Two-electron density-matrix bounds for ethynylsilylene (HSiCCH) with Si–C1 at 2.2 Å, (6e, 6o)

The model geometry is planar Cs, with these bond lengths in Å: Si–C1 1.84; C1–C2 1.22; Si–H1 1.50; C2–H2 1.07. Angles: Si–C1–C2 180°, C1–C2–H2 180°, H1–Si–C1 97°. From there Si–C1 is set to 2.2 Å, the pieces moving rigidly. H is the Coulomb Hamiltonian of 6 electrons in the 6 natural orbitals of a ¹A′ CASSCF/cc-pVDZ solution, with 11 inner orbitals (9 a′, 2 a″) kept full. This finite model is defined by its integrals in double precision, and its lower bounds say nothing about the continuum.

Orbitals (Cs labels; main atomic weights):
1 (a′): σ(Si–H1); H1 1s 43%, Si 3s 29%
2 (a′): σ(Si–C1); C1 2p 34%, Si 3p 29%, C1 2s 23%
3 (a′): on Si; Si 3s 53%, Si 3p 41%
4 (a″): Si 3pπ
5 (a′): σ*(Si–C1); Si 3p 53%, C1 2p 17%
6 (a′): σ*(Si–H1); Si 3p 46%, H1 1s 42%

The determinant Φ with occupations |222000⟩ lies at −365.6907 hartree. E is H's lowest singlet eigenvalue, in millihartree (mEh) from there, and −E will be called the correlation energy. How closely does each positivity condition bound E, and what does it forbid?

Energy bounds are rounded outwards (lower ones down, upper ones up). The gaps and percentages that follow come from the printed numbers, and are rounded down where marked ≥.

⟨H⟩ is linear in the one- and two-electron density matrices (the moments), so its minimum under conditions that every state obeys is a lower bound, here certified in interval arithmetic. The minimizing moments are called the optimum. With annihilators a, occupations n = a†a and their total N, ⟨B†B⟩ ≥ 0 for any linear combination B of monomials aa (D), a†a† (Q) or a†a (G). For aaa (T1) or a†aa (T2), the three-electron terms cancel in ⟨B†B + BB†⟩ ≥ 0. The moments are spin-invariant, and obey the sum rules ⟨X(N − 6)⟩ = ⟨XS_z⟩ = 0 for X = 1 or a†a. So the 6 electrons form 6 singlet and 9 triplet pairs, as do the 6 holes. The 237 distinct moments fill blocks of these sizes.
operators | A′ | A″
D, Q, spin 0 | 16 | 5
D, Q, spin 1 | 10 | 5
G, spin 0 | 26 | 10
G, spin 1 | 26 | 10
T1, spin 1/2 | 45 | 25
T1, spin 3/2 | 10 | 10
T2, spin 1/2 | 140 | 76
T2, spin 3/2 | 55 | 35

H couples Φ by V = 94 mEh to a function with occupations |220200⟩ that lies Δ = 422 above it, so those two alone reach about Δ/2 − √(V² + Δ²/4) = −20. Full CI (100 ¹A′ functions) gives a state Ψ with the leading weights |222000⟩ 0.934, |220200⟩ 0.039, |202020⟩ 0.0089, |022002⟩ 0.0042, |112002⟩ 0.0027, |211020⟩ 0.0020 and occupations 1.982, 1.971, 1.913, 0.081, 0.030, 0.022. Ψ proves E ≤ −52.5024 and is numerically exact, so a lower bound's gap to that is its own slack. Among cheaper upper bounds, CISD (34 functions) gives −50.4, CISDT (66 functions) gives −50.61 and CISDTQ (93 functions) gives −52.4845.

In the ladder, Pauli caps each spin orbital at one electron. An eigenvalue is the least value of a condition's mean square over B with coefficients of norm 1, and the last column has those below −10⁻⁵ of the next two conditions, at each optimum.
conditions | E ≥ | gap | gap over −E | seconds | eigenvalues
D | −1721 | 1668.4976 | 3178% | 0.07 | Q −2.0, G −6.0
D+Pauli | −1103 | 1050.4976 | 2001% | 0.08 | Q −0.99, G −2.5
DQ | −80.4 | 27.8976 | 53% | 0.1 | G −0.11, T1 −0.058
DG | −60.18 | 7.6776 | 15% | 0.2 | Q −0.025, T1 −0.021
DQG | −55.64 | 3.1376 | 6.0% | 0.2 | T1 −0.0055, T2 −0.0077
DQG+T1 | −53.099 | 0.5966 | 1.1% | 0.3 | T2 −0.0012
DQG+T2 | −52.5171 | 0.0147 | 0.028% | 1.2 | T1 −0.00001
DQG+T1+T2 | −52.5166 | 0.0142 | 0.027% | 1.4 | –

D alone lets orbital 2 [σ(Si–C1)] hold 2.90 electrons, and Pauli closes 37% of the D gap.

The D+Pauli optimum violates Q, for example on orbital 3 [on Si]. For B = a†₃↑a†₃↓, B†B = (1−n₃↑)(1−n₃↓) = 1 − n₃↑ − n₃↓ + n₃↑n₃↓ has the mean 0.041 in Ψ, but −0.434 in that optimum. In all, Q closes 97% of the D+Pauli gap. Imposing this inequality alone gives E ≥ −1084, or 1.9% of the gain from Q.

The DQ optimum violates G, for example on orbital 6 [σ*(Si–H1)]. For B = a†₆↑a₆↓, B†B = (1−n₆↑)n₆↓ = n₆↓ − n₆↑n₆↓ has the mean 0.001 in Ψ, but −0.016 in that optimum. In all, G closes 89% of the DQ gap. Imposing this inequality alone gives E ≥ −75.8, or 19% of the gain from G.

The DG optimum violates Q, for example on orbitals 2 [σ(Si–C1)], 3 [on Si], 4 [Si 3pπ] and 5 [σ*(Si–C1)]. Take B₁ = a†₅↑a†₅↓, B₂ = a†₄↑a†₄↓, B₃ = a†₃↑a†₃↓ and B₄ = a†₂↑a†₂↓.
rounded mean of | Ψ | DG
B₁†B₁ = (1−n₅↑)(1−n₅↓) = 1 − n₅↑ − n₅↓ + n₅↑n₅↓ | 0.984 | 0.980
B₂†B₂ = (1−n₄↑)(1−n₄↓) = 1 − n₄↑ − n₄↓ + n₄↑n₄↓ | 0.959 | 0.955
B₃†B₃ = (1−n₃↑)(1−n₃↓) = 1 − n₃↑ − n₃↓ + n₃↑n₃↓ | 0.041 | 0.045
B₄†B₄ = (1−n₂↑)(1−n₂↓) = 1 − n₂↑ − n₂↓ + n₂↑n₂↓ | 0.010 | 0.012
B₁†B₂ = a₅↓a₅↑a†₄↑a†₄↓ = a†₄↑a†₄↓a₅↓a₅↑ | 0.005 | 0.011
B₁†B₃ = a₅↓a₅↑a†₃↑a†₃↓ = a†₃↑a†₃↓a₅↓a₅↑ | −0.027 | −0.039
B₁†B₄ = a₅↓a₅↑a†₂↑a†₂↓ = a†₂↑a†₂↓a₅↓a₅↑ | −0.096 | −0.107
B₂†B₃ = a₄↓a₄↑a†₃↑a†₃↓ = a†₃↑a†₃↓a₄↓a₄↑ | −0.194 | −0.200
B₂†B₄ = a₄↓a₄↑a†₂↑a†₂↓ = a†₂↑a†₂↓a₄↓a₄↑ | −0.001 | −0.010
B₃†B₄ = a₃↓a₃↑a†₂↑a†₂↓ = a†₂↑a†₂↓a₃↓a₃↑ | 0.004 | −0.005
For B = B₁ + B₂ + 4B₃ + 5B₄, the last column gives ⟨B†B⟩ = 0.980 + 0.955 + 16×0.045 + 25×0.012 + 2×0.011 − 8×0.039 − 10×0.107 − 8×0.200 − 10×0.010 − 40×0.005 = −0.305, against 0.281 in Ψ. In all, Q closes 59% of the DG gap. Imposing this 4×4 block alone gives E ≥ −60.08, or 2.2% of the gain from Q. All of Q on these 4 orbitals gives E ≥ −60.01, or 3.7% of that gain.

The DQG optimum violates T1, for example on orbitals 1 [σ(Si–H1)], 3 [on Si], 4 [Si 3pπ], 5 [σ*(Si–C1)] and 6 [σ*(Si–H1)]. Take B₁ = a₅↑a₄↑a₁↓, B₂ = a₅↑a₄↑a₃↓ and B₃ = a₆↑a₄↑a₃↓ (braces are anticommutators).
rounded mean of | Ψ | DQG
{B₁†, B₁} = n₁↓n₄↑n₅↑ + (1−n₁↓)(1−n₄↑)(1−n₅↑) = 1 − n₁↓ − n₄↑ − n₅↑ + n₁↓n₄↑ + n₁↓n₅↑ + n₄↑n₅↑ | 0.0068 | 0.0064
{B₂†, B₂} = n₃↓n₄↑n₅↑ + (1−n₃↓)(1−n₄↑)(1−n₅↑) | 0.0016 | 0.0017
{B₃†, B₃} = n₃↓n₄↑n₆↑ + (1−n₃↓)(1−n₄↑)(1−n₆↑) | 0.0020 | 0.0015
{B₁†, B₂} = [n₄↑n₅↑ − (1−n₄↑)(1−n₅↑)]a†₁↓a₃↓ = −(1 − n₄↑ − n₅↑)a†₁↓a₃↓ | −0.0025 | −0.0037
{B₁†, B₃} = [n₄↑ + (1−n₄↑)]a†₁↓a†₅↑a₆↑a₃↓ = a†₁↓a†₅↑a₆↑a₃↓ | −0.0008 | −0.0027
{B₂†, B₃} = [n₃↓n₄↑ − (1−n₃↓)(1−n₄↑)]a†₅↑a₆↑ = −(1 − n₃↓ − n₄↑)a†₅↑a₆↑ | −0.0003 | −0.0010
For B = B₁ + B₂ + B₃, the last column gives ⟨B†B + BB†⟩ = 0.0064 + 0.0017 + 0.0015 − 2×0.0037 − 2×0.0027 − 2×0.0010 = −0.0052, against 0.0032 in Ψ. In all, T1 closes 81% of the DQG gap. Imposing this 3×3 block alone gives E ≥ −55.52, or 4.7% of the gain from T1. All of T1 on these 5 orbitals gives E ≥ −54.85, or 31% of that gain.

The DQG optimum violates T2, for example on orbitals 3 [on Si], 5 [σ*(Si–C1)] and 6 [σ*(Si–H1)]. Take B₁ = a†₅↓a₆↑a₃↓ and B₂ = a†₆↓a₆↑a₃↓.
rounded mean of | Ψ | DQG
{B₁†, B₁} = n₃↓(1−n₅↓)n₆↑ + (1−n₃↓)n₅↓(1−n₆↑) = n₅↓ − n₃↓n₅↓ + n₃↓n₆↑ − n₅↓n₆↑ | 0.0107 | 0.0066
{B₂†, B₂} = n₃↓n₆↑(1−n₆↓) + (1−n₃↓)(1−n₆↑)n₆↓ | 0.0008 | 0.0006
{B₁†, B₂} = −[n₃↓n₆↑ − (1−n₃↓)(1−n₆↑)]a†₆↓a₅↓ = (1 − n₃↓ − n₆↑)a†₆↓a₅↓ | 0.0018 | 0.0037
In the last column the cross term's size exceeds the Cauchy–Schwarz limit √(0.0066×0.0006) = 0.0020. For B = B₁ − 2B₂, ⟨B†B + BB†⟩ = 0.0066 + 4×0.0006 − 4×0.0037 = −0.0058, against 0.0067 in Ψ. In all, T2 closes 99.5% of the DQG gap. Imposing this 2×2 block alone gives E ≥ −55.59, or 1.6% of the gain from T2. All of T2 on these 3 orbitals gives E ≥ −55.33, or 9.9% of that gain.

The DQG+T1 optimum violates T2, for example on orbitals 2 [σ(Si–C1)] and 4 [Si 3pπ]. For B = a†₄↓a₄↑a₂↑, {B†, B} = n₂↑n₄↑(1−n₄↓) + (1−n₂↑)(1−n₄↑)n₄↓ = n₄↓ + n₂↑n₄↑ − n₂↑n₄↓ − n₄↑n₄↓ has the rounded mean 0.00000 in Ψ, but −0.00011 in that optimum. In all, T2 closes 98% of the DQG+T1 gap. Imposing this inequality alone gives E ≥ −53.095, or 0.7% of the gain from T2. All of T2 on these 2 orbitals gives E ≥ −53.095, or 0.7% of that gain.

The optima's moments, here and above, are uncertified. In this selection, n with no arrow counts both spins.
rounded mean of | Ψ | DQG+T1+T2 | DQG+T1 | DQG | DQ
n₁ | 1.982 | 1.982 | 1.982 | 1.979 | 1.960
n₂ | 1.971 | 1.971 | 1.971 | 1.970 | 1.960
n₃ | 1.913 | 1.912 | 1.910 | 1.904 | 1.929
n₄ | 0.081 | 0.081 | 0.083 | 0.090 | 0.071
n₅ | 0.030 | 0.030 | 0.031 | 0.032 | 0.040
n₆ | 0.022 | 0.022 | 0.022 | 0.024 | 0.040
a†₄↑a†₄↓a₃↓a₃↑ | −0.194 | −0.194 | −0.196 | −0.201 | −0.190
a†₅↑a†₅↓a₂↓a₂↑ | −0.096 | −0.096 | −0.096 | −0.098 | −0.149
a†₆↑a†₆↓a₁↓a₁↑ | −0.067 | −0.067 | −0.067 | −0.070 | −0.116

So −52.5166 ≤ E ≤ −52.5024. CISD provably holds at least 50.4/55.64 ≥ 90.5% of the correlation energy by DQG, and 50.4/52.5166 ≥ 95.9% by DQG+T1+T2.